Weighted clusters for the spin-1/2 J–Q model on the star lattice with centred triangles, J = (1, 1, 1), Q = 0.5

Spins 1/2 sit on the infinite star lattice with centred triangles. Its 2D cell has eight sites (A1 to A6, B1, B2), and A6(0,−1) is A6 shifted by (0,−1) cells. Each cell's 15 bonds form three symmetry classes:
class 1, J₁ = 1: A1–A2, A1–A3, A2–A3, A4–A5, A4–A6, A5–A6 (making triangles)
class 2, J₂ = 1: A1–A6(0,−1), A2–A4, A3–A5(−1,0) (making dimers)
class 3, J₃ = 1: A1–B1, A2–B1, A3–B1, A4–B2, A5–B2, A6–B2 (spokes, making three-arm stars)
H = Σ J Sᵢ·Sⱼ − Q Σ R counts each bond once, with Q = 0.5 and ħ = 1. Each cell has a term R on the rings A1–A2–A3–B1, A1–A2–B1–A3, A1–A3–A2–B1, A4–A5–A6–B2, A4–A5–B2–A6 and A4–A6–A5–B2. On a ring 1–2–3–4, R = Π₁₂Π₃₄ + Π₁₄Π₂₃, with the singlet projector Πᵢⱼ = 1/4 − Sᵢ·Sⱼ. Bound the ground-state energy per site, e.

Bounds are rounded outwards (lower ones down, upper ones up). Gaps and percentages come from the printed numbers.

Let c₁, c₂, c₃ be the means of ⟨S·S⟩ over each class and r that of ⟨R⟩ over the rings. Then e = 0.75 c₁ + 0.375 c₂ + 0.75 c₃ − 0.375 r. One bond has S·S = −3/4, 1/4 at total spin 0, 1, with levels −0.75, 0.25. R lies between 0 and 3/2. Term by term, e ≥ −(21/8) × 0.75 > −1.9688.

Any state bounds e from above. These repeat a unit along the given cell vectors, perhaps with commuting or disjoint gates on top, so that interval arithmetic can evaluate them on the infinite lattice.
optimized unit | repeated by | e ≤
eight unentangled spins | (1,0) (0,1) | −0.3437
one 16-site cluster | (1,0) (1,−2) | −0.7577
one 16-site cluster joined by three 4-site gates | (1,0) (1,−2) | −0.7655

For Anderson's cluster bound, spread one cell's total couplings, 6 for c₁, 3 for c₂, 6 for c₃ and −3 for r, over the matching terms in a cluster, to make an operator W. Averaged over its symmetry copies, ⟨W⟩ = 8e in the ground state, so e ≥ λ/8 for its lowest eigenvalue λ. The weights can be tuned, and other terms added with weights that cancel over equivalent places, since neither changes that average. These are six of 45 clusters tried with tuned weights, each the best trade-off of bound and simplicity in its size range, except V, picked as a weaker contrast:
I, B1 with its three neighbours and three further sites: B1, A1, A2, A3, A4, A5(−1,0), A6(0,−1)
II, a class-2 bond with its six neighbours and one further site: A1, A6(0,−1), B1, A3, A2, B2(0,−1), A4(0,−1), A5(0,−1), A4
III, A1 with its four neighbours and five further sites: A1, B1, A6(0,−1), B2(0,−1), A2, A3, A4(0,−1), A5(0,−1), A4, A5(−1,0)
IV, A1 with its four neighbours and eight further sites: A1, B1, A6(0,−1), A2, A3, A4, A5(−1,0), B2, B2(−1,0), A5, A4(−1,0), A6, A6(−1,0)
V, B1 with its three neighbours and nine further sites: B1, A1, A2, A3, A4, A5(−1,0), A6(0,−1), A5, A6, A4(−1,0), A4(0,−1), A5(0,−1), A6(−1,0)
VI, A1 with its four neighbours and nine further sites: A1, B1, A6(0,−1), B2(0,−1), A2, A3, A4, A5(−1,0), B2, B2(−1,0), A5, A4(−1,0), A6, A6(−1,0)

The table has certified lower bounds on e, with the number of free weights in brackets. The gap is from a row's best bound to the best trial state's energy, relative to 0.7186, that state's depth below the infinite-temperature energy −0.046875.
cluster | sites | bonds by class | equal weights | tuned weights | added pair terms | added four-site terms | gap | seconds
I | 7 | 3+3+3 | −0.7867 | none free | none free | none free | 3.0% | <0.1
II | 9 | 6+2+6 | −0.7914 | −0.7762 (12) | −0.7755 (24) | −0.7705 (188) | 0.70% | 13
III | 10 | 6+3+6 | −0.8054 | −0.7737 (8) | −0.7711 (15) | −0.7685 (98) | 0.42% | 1
IV | 13 | 9+3+9 | −0.7869 | −0.7687 (10) | −0.7686 (25) | not run | 0.43% | 4
V | 13 | 12+3+3 | −0.8074 | −0.7804 (2) | −0.7797 (3) | −0.7753 (11) | 1.4% | 2
VI | 14 | 9+3+10 | −0.8181 | −0.7687 (11) | −0.7686 (33) | not run | 0.43% | 8
On III, tuned weights close 79% of the gap from −0.8054, added pair terms 6.5% and added four-site terms 6.5%. The 10 sites of III beat the 13 of V by 0.0068.

Number the sites of IV from 1 to 13. Each row's terms share its weight evenly.
for | terms | equal weight | mean in a ground state of that W | tuned weight
c₁ | 1–4, 1–5 | 4/3 | −0.402 | 2.956
c₁ | 4–5 | 2/3 | 0.227 | 1.47
c₁ | 6–10, 7–11 | 4/3 | −0.258 | 0.755
c₁ | 6–12, 7–13 | 4/3 | −0.160 | 0.755
c₁ | 10–12, 11–13 | 4/3 | −0.312 | 0.064
c₂ | 1–3 | 1 | −0.352 | 0.873
c₂ | 4–6, 5–7 | 2 | −0.165 | 2.127
c₃ | 1–2 | 2/3 | 0.203 | 1.65
c₃ | 2–4, 2–5 | 4/3 | −0.480 | 3.279
c₃ | 6–8, 7–9 | 4/3 | −0.297 | 0.819
c₃ | 8–10, 9–11 | 4/3 | −0.168 | 0.126
c₃ | 8–12, 9–13 | 4/3 | −0.271 | 0.126
r | 1–4–2–5, 1–4–5–2, 1–5–4–2 | −1 | 0.838 | −2.739
r | 6–10–8–12, 6–10–12–8, 6–12–10–8, 11–7–9–13, 11–7–13–9, 11–13–7–9 | −2 | 0.966 | −0.261
Equal weights let c₃ be −0.480 on 2–4 but 0.203 on the equivalent 1–2. Tuning gives these two terms the weights 1.6 and 1.7, and both means become −0.247 in a mixture of the tuned W's lowest states. For total Sᶻ = 1/2, 3/2, 5/2, 7/2, 9/2, W's lowest levels are −6.1497, −6.1493, −6.1410, −5.4632, −4.5419, and no other sector goes below the least of them. With these rounded weights, interval Cholesky factorization proves W ≥ −6.1497, so e ≥ −0.7688. The table's −0.7687 comes from a separate certificate, with the weights tuned to seven decimals.

The best lower bound is the table's entry for III with added four-site terms, whose certificate isn't printed. So −0.7685 ≤ e ≤ −0.7655, which is 0.4218 to 0.4248 below the unentangled state's −0.3437. Diagonalizing 16 sites with periods (1,0) (1,−2) gives an uncertified −0.7779, which the lower bound rules out for the infinite lattice.
uncertified mean | optimum of cluster III | best trial state | difference × coefficient in e
c₁ | −0.2397 | −0.2439 | −0.0032
c₂ | −0.1159 | −0.0870 | 0.0108
c₃ | −0.2469 | −0.2469 | 0.0000
r | 0.9602 | 0.9727 | −0.0047
The last column adds up to 0.0029, which differs from cluster III's gap of 0.0030 owing to rounding.

Retuning cluster IV, without added terms, at other values of Q gives these bounds, beside its uncertified means:
Q | e ≥ | c₁ | c₂ | c₃ | r
−0.1 | −0.4112 | −0.07 | −0.58 | −0.23 | 0.44
0.1 | −0.5004 | −0.18 | −0.36 | −0.24 | 0.75
0.3 | −0.6277 | −0.23 | −0.19 | −0.24 | 0.91
0.7 | −0.9141 | −0.24 | −0.09 | −0.25 | 0.98
0.9 | −1.0614 | −0.25 | −0.07 | −0.25 | 0.99
1.3 | −1.3582 | −0.25 | −0.05 | −0.25 | 0.99
Used as a trial state at another Q, the original ground state has energy e + (−0.75 r)(Q − 0.5), which can't be below that row's bound. Since e ≤ −0.7655, Q = 0.9 gives r ≤ (−1.0614 + 0.7655)/(−0.3) ≤ 0.987 and Q = 0.3 gives r ≥ (−0.6277 + 0.7655)/0.15 ≥ 0.918.